Is there a bond in the 3dσ state of FH⁹⁺?

An electron in ℝ³ has H = −½Δ − 9/r_A − 1/r_B in atomic units, with A and B fixed R apart. In ξ = (r_A+r_B)/R and η = (r_B−r_A)/R, the level that becomes 3d in the united atom, 3dσ, has axial angular momentum m = 0, no node in ξ and 2 nodes in η. With its energy E(R), does W = E + 9/R have a well, or dip under its limit at infinite R?

Bounds are rounded outwards (lower ones down, upper ones up), with distances after "good to" rounded up. The percentage and the limit on t come from the printed numbers, and are rounded down.

1sσ, 2pσ and 3dσ never cross, so at large R they end at −81/2 (n = 1 on A), −81/8 (n = 2 on A) and −9/2 (n = 3 on A), 3dσ with parabolic numbers n₁ = 0, n₂ = 2. There W ≈ −9/2 + 8/R − 1/R² − 8/(9R³) (uncertified), which repels at long range through the charges 1 and 8 of the fragments.

With E = −2p²/R², 2r_Ar_B(H−E) is the sum of X = −∂(ξ²−1)∂ + p²(ξ²−1) − 10Rξ on ξ > 1 and Y = −∂(1−η²)∂ + p²(1−η²) − 8Rη on |η| < 1. X's lowest eigenvalue α and Y's third β grow with p and cancel at the level, so 3dσ lies above a trial energy exactly when α + β > 0 there. On Laguerre and Legendre series, X and Y are diagonal plus a sum of squares. Dropping the squares beyond a cut gives exact floors under α and β, and zeroing the coefficients beyond it gives ceilings. At R = 1.4, cuts at N Laguerre and L Legendre terms give:
N | L | W ≥ | W ≤ | above −9/2?
2 | 4 | −4.26 | 1.05 | yes
2 | 6 | 0.25 | 0.50 | yes
2 | 8 | 0.43 | 0.47 | yes

By the virial theorem the product RE falls as R grows, with slope −⟨−½Δ⟩. So a floor under E at R keeps W ≥ −9/2 inwards as far as (RE + 9)/(−9/2). From R = 20:
E(20) ≥ −4.56, so RW ≥ 20×(−4.56) + 9 = −82.2, good to 18.3.
E(18.3) ≥ −4.56, so RW ≥ 18.3×(−4.56) + 9 = −74.448, good to 16.6.
E(16.6) ≥ −4.57, so RW ≥ 16.6×(−4.57) + 9 = −66.862, good to 14.9.
E(14.9) ≥ −4.58, so RW ≥ 14.9×(−4.58) + 9 = −59.242, good to 13.2.
E(13.2) ≥ −4.59, so RW ≥ 13.2×(−4.59) + 9 = −51.588, good to 11.5.
E(11.5) ≥ −4.6, so RW ≥ 11.5×(−4.6) + 9 = −43.9, good to 9.8.
E(9.8) ≥ −4.62, so RW ≥ 9.8×(−4.62) + 9 = −36.276, good to 8.1.
E(8.1) ≥ −4.65, so RW ≥ 8.1×(−4.65) + 9 = −28.665, good to 6.4.
E(6.4) ≥ −4.69, so RW ≥ 6.4×(−4.69) + 9 = −21.016, good to 4.7.
E(4.7) ≥ −4.77, so RW ≥ 4.7×(−4.77) + 9 = −13.419, good to 3.
E(3) ≥ −5, so RW ≥ 3×(−5) + 9 = −6, good to 1.4.
E(1.4) ≥ −5.97, so RW ≥ 1.4×(−5.97) + 9 = 0.642, which isn't negative.
These 12 steps (70 ms) prove W ≥ −9/2 for all R ≤ 20. They exclude neither a well above −9/2 nor one beyond 20. The 8/R alone would allow steps of 8/(9/2) ≈ 1.78; the first is 1.7, and the shortest but the last 1.6.

At R = 1.4, E ≤ −5.965 lies at least 1.46 under −9/2, which is at least 22.7% of the repulsion 9/1.4. Multiplying both charges by t and dividing R by t multiplies E by t² and the repulsion by t³, so 3dσ would dip under its limit for t < 0.227.